Quantum Max Cut on a graph with 7 vertices and 15 edges

On 7 qubits, hᵢⱼ = (1 − SWAPᵢⱼ)/2 projects on a singlet. Bound the top eigenvalue λ of Σ hᵢⱼ over the 15 edges 1–2, 1–4, 1–5, 2–3, 2–4, 2–5, 2–6, 3–4, 3–7, 4–5, 4–6, 4–7, 5–6, 5–7, 6–7.

Bounds are rounded outwards (lower ones down, upper ones up). Percentages come from the printed bounds, and the share of λ that the matching achieves is rounded down.

Any state's score bounds λ from below. A maximum cut, {1,3,5,6} | {2,4,7}, misses 1–5, 2–4, 4–7, 5–6, and scores 11/2 as a product state. Singlets on the matching 1–5, 2–6, 3–7 leave 1/4 on the other edges, and score 3 + 12/4 = 6.

From above, a star of d edges has Σh ≤ (d+1)/2, so the positive parts of 2⟨h⟩ − 1 form a fractional matching. Its dual, yᵢ + yⱼ ≥ 1 with y = 1/2 on every vertex, gives λ ≤ (15 + 3.5)/2 = 9.25.

Squares of Hermitian operators are nonnegative, and expand by h² = h and {hᵢⱼ, hᵢₖ} = (hᵢⱼ + hᵢₖ − hⱼₖ)/2.
  (5 − 2h₁₂ − 3(h₁₄ + h₁₅))² = 25 − 10h₁₂ − 13.5(h₁₄ + h₁₅) − 3(h₂₄ + h₂₅) − 4.5h₄₅, weight 7
  (9 − 4(h₁₂ + h₂₃ + h₂₄ + h₂₆) − 3h₂₅)² = 81 − 26(h₁₂ + h₂₃ + h₂₄ + h₂₆) − 21h₂₅ − 8(h₁₃ + h₁₄ + h₁₆ + h₃₄ + h₃₆ + h₄₆) − 6(h₁₅ + h₃₅ + h₄₅ + h₅₆), weight 5
  (2 − (h₂₃ + h₃₄ + h₃₇))² = 4 − 2(h₂₃ + h₃₄ + h₃₇) − 0.5(h₂₄ + h₂₇ + h₄₇), weight 48
  (7 − 3(h₁₄ + h₃₄ + h₄₆) − (h₂₄ + h₄₅) − 2h₄₇)² ≤ 49 − 18(h₁₄ + h₃₄ + h₄₆) − 7(h₂₄ + h₄₅) − 13h₄₇ − 1.5(h₁₂ + h₁₅ + h₂₃ + h₂₆ + h₅₆) − 0.5h₂₅ − 3(h₃₇ + h₆₇) − h₅₇ (non-edges dropped), weight 3
  (9 − 4(h₁₅ + h₂₅ + h₅₆ + h₅₇) − 3h₄₅)² = 81 − 26(h₁₅ + h₂₅ + h₅₆ + h₅₇) − 21h₄₅ − 8(h₁₂ + h₁₆ + h₁₇ + h₂₆ + h₂₇ + h₆₇) − 6(h₁₄ + h₂₄ + h₄₆ + h₄₇), weight 3
  (2 − (h₂₆ + h₄₆ + h₅₆ + h₆₇))² = 4 − 1.5(h₂₆ + h₄₆ + h₅₆ + h₆₇) − 0.5(h₂₄ + h₂₅ + h₂₇ + h₄₅ + h₄₇ + h₅₇), weight 51
  (2 − (h₃₇ + h₄₇ + h₅₇ + h₆₇))² = 4 − 1.5(h₃₇ + h₄₇ + h₅₇ + h₆₇) − 0.5(h₃₄ + h₃₅ + h₃₆ + h₄₅ + h₄₆ + h₅₆), weight 83
  (3 − 2(h₁₄ + h₁₅ + h₄₅))² = 9 − 6(h₁₄ + h₁₅ + h₄₅), weight 4
The weighted sum is ≥ 0, with constant 7×25 + 5×81 + 48×4 + 3×49 + 3×81 + 51×4 + 83×4 + 4×9 = 1734. Dropping non-edges, each coefficient of −h should reach 231:
  1–2: 7×10 + 5×26 + 3×1.5 + 3×8 = 228.5, short by 2.5
  1–4: 7×13.5 + 5×8 + 3×18 + 3×6 + 4×6 = 230.5, short by 0.5
  1–5: 7×13.5 + 5×6 + 3×1.5 + 3×26 + 4×6 = 231
  2–3: 5×26 + 48×2 + 3×1.5 = 230.5, short by 0.5
  2–4: 7×3 + 5×26 + 48×0.5 + 3×7 + 3×6 + 51×0.5 = 239.5
  2–5: 7×3 + 5×21 + 3×0.5 + 3×26 + 51×0.5 = 231
  2–6: 5×26 + 3×1.5 + 3×8 + 51×1.5 = 235
  3–4: 5×8 + 48×2 + 3×18 + 83×0.5 = 231.5
  3–7: 48×2 + 3×3 + 83×1.5 = 229.5, short by 1.5
  4–5: 7×4.5 + 5×6 + 3×7 + 3×21 + 51×0.5 + 83×0.5 + 4×6 = 236.5
  4–6: 5×8 + 3×18 + 3×6 + 51×1.5 + 83×0.5 = 230, short by 1
  4–7: 48×0.5 + 3×13 + 3×6 + 51×0.5 + 83×1.5 = 231
  5–6: 5×6 + 3×1.5 + 3×26 + 51×1.5 + 83×0.5 = 230.5, short by 0.5
  5–7: 3×1 + 3×26 + 51×0.5 + 83×1.5 = 231
  6–7: 3×3 + 3×8 + 51×1.5 + 83×1.5 = 234
Since h ≤ 1, λ ≤ (1734 + 6.5)/231 < 7.5347.

Diagonalization certifies 7.04896 ≤ λ ≤ 7.04897. Measured from the lower end, the stars are 31% off and these squares 6.9%. At level k of a hierarchy, a semidefinite program finds the best sum of squares of degree-k polynomials in Paulis or swaps:
  Pauli level 1 (21 moments): λ ≤ 9.0958, 29% off
  swap level 1 (126 moments): λ ≤ 7.1453, 1.4% off
  Pauli level 2 (126 moments): λ ≤ 7.1069, 0.82% off
  swap level 2 (231 moments, 2 s): λ ≤ 7.04897, <0.001% off

Uncertified ⟨h⟩ at swap level 1 (in brackets, the top eigenstate): 0.37 (0.49) on 1–2, 0.69 (0.72) on 1–4, 0.56 (0.20) on 1–5, 0.72 (0.66) on 2–3, 0.13 (0.04) on 2–4, 0.47 (0.63) on 2–5, 0.62 (0.61) on 2–6, 0.44 (0.57) on 3–4, 0.67 (0.59) on 3–7, 0.17 (0.38) on 4–5, 0.64 (0.64) on 4–6, 0.27 (0.15) on 4–7, 0.29 (0.07) on 5–6, 0.67 (0.81) on 5–7, 0.45 (0.50) on 6–7. The relaxation puts 7.757 on the 21 pairs within {1…7}, where a total spin ≥ 1/2 allows (7 − 1)(7 + 3)/8 = 7.5. That constraint alone gives 7.0575, closing 91% of the gap.

Total spin 7/2 scores 0. For each lower total spin S, the top eigenvalue, and its bound from swap level 1 with ⟨hS²⟩ = S(S+1)⟨h⟩ imposed:
  S = 5/2, irrep [6,1], dimension 7 − 1 = 6: 3.5; bound 3.501
  S = 3/2, irrep [5,2], dimension 21 − 7 = 14: 5.793; bound 5.794
  S = 1/2, irrep [4,3], dimension 35 − 21 = 14: 7.049; bound 7.055
Only S = 1/2 has a bound reaching λ.

By the printed squares alone, the matching achieves 6/7.5347 ≥ 79.6% of λ.